Temple and Lehmann bounds for a Klapisch-type model potential in the s wave

In the continuum in three dimensions, H = −½∇² + V(r) in atomic units, with V(r) = −(1 + 10e^(−4r) + 2r e^(−2r))/r. Bound the lowest level E with ℓ = 0, using N-term polynomials in r times r e^(−10r) or in r² times r e^(−30r²) as reduced radial functions. Errors are relative to the binding energy.

Bounds are rounded outwards (lower ones down, upper ones up), and Temple's parameter ρ is rounded down. Errors and the gap come from the printed numbers.

Temple's bound, E ≥ ⟨H⟩ − σ²/(ρ − ⟨H⟩) with σ² = ⟨H²⟩ − ⟨H⟩², follows from (H − E)(H − ρ) ≥ 0. It needs a ρ above ⟨H⟩ and no higher than the rest of this sector's spectrum. Interval arithmetic shows V ≥ −5.16 − 5.181462/sinh²(6.6r) − 218.978298 sech²(6.6r). That Pöschl–Teller potential, a constant plus ½[α²s(s − 1)/sinh²(αr) − α²b(b + 1) sech²(αr)] with α = 6.6, s = 0.61 and b = 2.71, adds ½[−α²(b − s − 2n)²] to that constant for n nodes. It therefore has its second level at −5.16 + ½[−(6.6·0.1)²] ≈ −5.38, so take ρ = −6. For reference, node counting gives −31.0473359 < E < −31.0473358. The tables give the N-term Ritz upper bound, that state's variance and Temple bound, and Lehmann's lower bound. Brackets give errors from the middle of the node count's interval.

For u = r e^(−10r), Hu/u = 9/r − 50 − 2e^(−2r) − 10e^(−4r)/r. ⟨1/r⟩ = 10, ⟨e^(−2r)⟩ = 1000/1331 ≈ 0.7513148 and ⟨e^(−4r)/r⟩ = 125/18 ≈ 6.944444, so ⟨H⟩ ≈ −30.94707. The square is 81/r² − 900/r + 2500 − 36e^(−2r)/r + 200e^(−2r) − 180e^(−4r)/r² + 1000e^(−4r)/r + 4e^(−4r) + 40e^(−6r)/r + 100e^(−8r)/r², so ⟨H²⟩ ≈ 16200.0000 − 9000.0000 + 2500.0000 − 297.5207 + 150.2630 − 30000.0000 + 6944.4444 + 2.3148 + 236.6864 + 14285.7143 ≈ 1021.902 and σ² ≈ 64.181. Temple subtracts 64.181/24.947 ≈ 2.573.
With u normalized and ru added, the matrices of 1, H and H² are S ≈ [[1, 0.15], [0.15, 0.03]], H ≈ [[−30.9471, −4.49194], [−4.49194, −0.410635]] and G ≈ [[1021.9, 209.572], [209.572, 99.856]]. From the unrounded entries, Ritz's equation is λ² − 1.138026λ − 995.9448 ≈ 0. Lehmann's bound, the best Temple bound in the span, is the root below ρ of det(G − ρH − λ(H − ρS)), here λ² − 183.3411λ − 6727.572 ≈ 0.
N | Ritz | its σ² | its Temple bound | Lehmann
1 | −30.94 (0.35%) | 64.2 | −33.6 (8.2%) | −33.6 (8.2%)
2 | −30.994 (0.17%) | 30.8 | −32.3 (4.0%) | −31.34 (0.94%)
3 | −31.0461 (0.0040%) | 1.504 | −31.107 (0.19%) | −31.059 (0.038%)
4 | −31.04718 (0.00050%) | 0.212 | −31.0557 (0.027%) | −31.0485 (0.0037%)
6 | −31.04733490 (3.1×10⁻⁶%) | 0.00219 | −31.047423 (0.00028%) | −31.0473447 (0.000029%)
At N = 6 (0.1 s), the Ritz state's innermost 1% of probability carries 87% of σ², and its outermost 1% carries 1%. The node count's ρ = −0.9 would take Lehmann's bound to −31.0473411 (0.000017%).

For u = r e^(−30r²), Hu/u = −1/r + 90 − 1800r² − 2e^(−2r) − 10e^(−4r)/r. ⟨1/r⟩ = 4√15/√π ≈ 8.74039, ⟨r²⟩ = 1/40 = 0.025, ⟨e^(−2r)⟩ ≈ 0.752814 and ⟨e^(−4r)/r⟩ ≈ 5.68322, so ⟨H⟩ ≈ −22.0782. The square is 1/r² − 180/r + 8100 + 3600r − 324000r² + 3240000r⁴ + 4e^(−2r)/r − 360e^(−2r) + 7200r²e^(−2r) + 20e^(−4r)/r² − 1800e^(−4r)/r + 4e^(−4r) + 36000r e^(−4r) + 40e^(−6r)/r + 100e^(−8r)/r², so ⟨H²⟩ ≈ 120.00 − 1573.27 + 8100.00 + 524.42 − 8100.00 + 3375.00 + 28.01 − 271.01 + 123.01 + 1834.30 − 10229.79 + 2.30 + 2720.11 + 186.81 + 7288.55 ≈ 4128.4 and σ² ≈ 3641.0. Temple subtracts 3641.0/16.078 ≈ 226.5.
Adding r²u gives S ≈ [[1, 0.025], [0.025, 0.00104167]], H ≈ [[−22.0782, −0.560428], [−0.560428, 0.00696642]] and G ≈ [[4128.43, 41.1989], [41.1989, 2.99333]]. From the unrounded entries, Ritz's equation is λ² − 28.7753λ − 1122.93 ≈ 0. Lehmann's is λ² + 92.0624λ − 28079.1 ≈ 0.
N | Ritz | its σ² | its Temple bound | Lehmann
1 | −22.07 (29%) | 3640 | −249 (702%) | −249 (702%)
2 | −22.08 (29%) | 3610 | −247 (696%) | −220 (609%)
3 | −27.0 (13%) | 3486 | −193 (522%) | −145 (367%)
4 | −27.2 (12%) | 3650 | −200 (544%) | −141 (354%)
6 | −28.6 (7.9%) | 3690 | −192 (518%) | −119.9 (286%)
8 | −29.36 (5.4%) | 3680 | −187 (502%) | −110.0 (254%)
At N = 8 (2.2 s), the Ritz state's innermost 1% of probability carries 82% of σ², and its outermost 1% carries 1%.

With ρ = −6, the tables give at best −31.0473447 ≤ E ≤ −31.04733490, a gap of 0.000032%.